Charge transfer with three strictly correlated electrons on 7 sites of a body-centred cubic lattice

A finite lattice model has three electrons, at most two per site. With coordinates in units of 1/√3, the sites are A (2,2,0), B (3,3,1), C (2,0,2), D (2,2,2), E (1,1,3), F (1,3,3), G (0,2,4). The Coulomb pair energy 60/r is rounded to w = 60, 52, 37, 31, 30, 24, 23 at squared distances r² = 1, 4/3, 8/3, 11/3, 4, 19/3, 20/3. A pair on one site has w = 90. For 0 ≤ x ≤ 0.9 the mean occupations are ρ = A 0.35, B 0.9 − x, C 0.95 − x, D 0.45, E 0.3, F 0.05 + x, G x. A plan is a mixture of configurations (lists of occupied sites) with these means, and V(x) is the least mean repulsion of any plan.

The pair energies are
   A  B  C  D  E  F  G
A 90 60 37 52 31 31 23
B    90 31 60 30 37 24
C       90 52 60 31 30
D          90 60 60 37
E             90 52 60
F                90 60
G                   90

Lower bounds. For a potential u on the sites, let c be the least of repulsion minus summed u over the 77 configurations. Averaging over a plan gives V(x) ≥ c + Σ u_i ρ_i(x), a line of slope u_F + u_G − u_B − u_C. Each u below is optimal at the stated x, and a configuration that attains c is in brackets.
1. At x = 0, u = (43, 45, 43, 58, 36, 14, 0) has c = 128 − 131 = −3 (ABC) and Σuρ = 134 − 74x, so V ≥ 131 − 74x.
2. At x = 0.9, u = (0, 0, 7, 43, 58, 58, 58) has c = 114 − 116 = −2 (AEF) and Σuρ = 46.3 + 109x, so V ≥ 44.3 + 109x.
3. Lines 1 and 2 cross at x ≈ 0.47, where u = (4, 9, 11, 43, 31, 14, 0) has c = 143 − 78 = 65 (ADE) and Σuρ = 49.3 − 6x, so V ≥ 114.3 − 6x.
4. Lines 1 and 3 cross at x ≈ 0.25, where u = (34, 36, 34, 58, 36, 14, 0) has c = 121 − 106 = 15 (ABE) and Σuρ = 114.2 − 56x, so V ≥ 129.2 − 56x.
5. Lines 2 and 3 cross at x ≈ 0.61, where u = (0, 5, 7, 43, 27, 45, 27) has c = 112 − 70 = 42 (ADG) and Σuρ = 40.85 + 60x, so V ≥ 82.85 + 60x.
6. Lines 3 and 4 cross at x ≈ 0.30, where u = (22, 24, 29, 58, 31, 14, 0) has c = 141 − 109 = 32 (ACD) and Σuρ = 92.95 − 39x, so V ≥ 124.95 − 39x.
7. Lines 3 and 5 cross at x ≈ 0.48, where u = (0, 5, 7, 39, 27, 41, 27) has c = 112 − 66 = 46 (ADG) and Σuρ = 38.85 + 56x, so V ≥ 84.85 + 56x.
8. Lines 2 and 5 cross at x ≈ 0.79, where u = (0, 5, 7, 43, 40, 45, 40) has c = 112 − 83 = 29 (ADG) and Σuρ = 44.75 + 73x, so V ≥ 73.75 + 73x.
9. Lines 3 and 6 cross at x ≈ 0.32, where u = (17, 24, 24, 58, 31, 14, 0) has c = 143 − 106 = 37 (ADE) and Σuρ = 86.45 − 34x, so V ≥ 123.45 − 34x.
10. Lines 2 and 8 cross at x ≈ 0.82, where u = (0, 0, 7, 43, 45, 45, 45) has c = 112 − 88 = 24 (ADG) and Σuρ = 41.75 + 83x, so V ≥ 65.75 + 83x.
11. Lines 3 and 9 cross at x ≈ 0.33, where u = (4, 11, 11, 45, 31, 14, 0) has c = 143 − 80 = 63 (ADE) and Σuρ = 52 − 8x, so V ≥ 115 − 8x.

Upper bounds. At both ends, and wherever the highest line changes, a plan attains it:
x = 0: 0.35 BCD + 0.25 BCE + 0.2 ABC + 0.1 ACD + 0.05 ABE + 0.05 BCF costs 0.35·143 + 0.25·121 + 0.2·128 + 0.1·141 + 0.05·121 + 0.05·99 = 131.
Lines 1 and 4, x = 1.8/18 = 0.1: 0.25 BCD + 0.2 ACD + 0.15 ABE + 0.15 BCE + 0.15 BCF + 0.1 BCG costs 0.25·143 + 0.2·141 + 0.15·121 + 0.15·121 + 0.15·99 + 0.1·85 = 123.6.
Lines 4 and 6, x = 4.25/17 = 0.25: 0.3 ADE + 0.3 BCF + 0.25 BCG + 0.1 BCD + 0.05 ACD costs 0.3·143 + 0.3·99 + 0.25·85 + 0.1·143 + 0.05·141 = 115.2.
Lines 6 and 9, x = 1.5/5 = 0.3: 0.35 BCF + 0.3 ADE + 0.2 BCG + 0.05 ADG + 0.05 BCD + 0.05 CDG costs 0.35·99 + 0.3·143 + 0.2·85 + 0.05·112 + 0.05·143 + 0.05·119 = 113.25.
Lines 9 and 11, x = 8.45/26 = 0.325: 0.375 BCF + 0.275 ADE + 0.175 BCG + 0.075 ADG + 0.075 CDG + 0.025 BDE costs 0.375·99 + 0.275·143 + 0.175·85 + 0.075·112 + 0.075·119 + 0.025·150 = 112.4.
Lines 11 and 3, x = 0.7/2 = 0.35: 0.35 BCF + 0.25 ADE + 0.15 BCG + 0.1 ADG + 0.1 CDG + 0.05 BEF costs 0.35·99 + 0.25·143 + 0.15·85 + 0.1·112 + 0.1·119 + 0.05·119 = 112.2.
Lines 3 and 7, x = 29.45/62 = 0.475: 0.225 ADG + 0.225 BCF + 0.225 CDG + 0.175 BEF + 0.125 AEF + 0.025 BCG costs 0.225·112 + 0.225·99 + 0.225·119 + 0.175·119 + 0.125·114 + 0.025·85 = 111.45.
Lines 7 and 5, x = 2/4 = 0.5: 0.25 ADG + 0.2 BCF + 0.2 BEF + 0.2 CDG + 0.1 AEF + 0.05 CFG costs 0.25·112 + 0.2·99 + 0.2·119 + 0.2·119 + 0.1·114 + 0.05·121 = 112.85.
Lines 5 and 8, x = 9.1/13 = 0.7: 0.25 ADG + 0.25 CFG + 0.2 BEF + 0.2 DFG + 0.1 AEF costs 0.25·112 + 0.25·121 + 0.2·119 + 0.2·157 + 0.1·114 = 124.85.
Lines 8 and 10, x = 8/10 = 0.8: 0.4 DFG + 0.2 AEF + 0.15 CFG + 0.1 AFG + 0.1 BEG + 0.05 ADG costs 0.4·157 + 0.2·114 + 0.15·121 + 0.1·114 + 0.1·114 + 0.05·112 = 132.15.
Lines 10 and 2, x = 21.45/26 = 0.825: 0.4 DFG + 0.175 AEF + 0.175 AFG + 0.125 CFG + 0.075 BEG + 0.05 DEG costs 0.4·157 + 0.175·114 + 0.175·114 + 0.125·121 + 0.075·114 + 0.05·157 = 134.225.
x = 0.9: 0.4 DFG + 0.25 AFG + 0.15 EFG + 0.1 AEF + 0.05 CFG + 0.05 DEG costs 0.4·157 + 0.25·114 + 0.15·172 + 0.1·114 + 0.05·121 + 0.05·157 = 142.4.
Mixing neighbouring plans attains it in between, so V is exact throughout. Its greatest sag below its end-to-end chord is 25.57, and relative to that the largest gap was 61% with 2 lines, 34% with 3 or 4, 4.4% with 5 to 7, 0.71% with 8 or 9 and 0.18% with 10.

At a kink two potentials are optimal, so their difference stops a combination of counts n from fluctuating:
x | slope | in every optimal plan
0.1 | −74 → −56 | n(ABC) = 2
0.25 | −56 → −39 | 12n(AB) + 5n(CE) = 17
0.3 | −39 → −34 | n(AC) = 1
0.325 | −34 → −8 | n(EFG) = 1
0.35 | −8 → −6 | n(BD) = 1
0.475 | −6 → 56 | n(FG) = 1
0.5 | 56 → 60 | n(DF) = 1
0.7 | 60 → 73 | n(EG) = 1
0.8 | 73 → 83 | n(EG) − n(B) = 1
0.825 | 83 → 109 | n(EFG) = 2
For any bias b between −6 and 56, V(x) − bx is least at x = 0.475.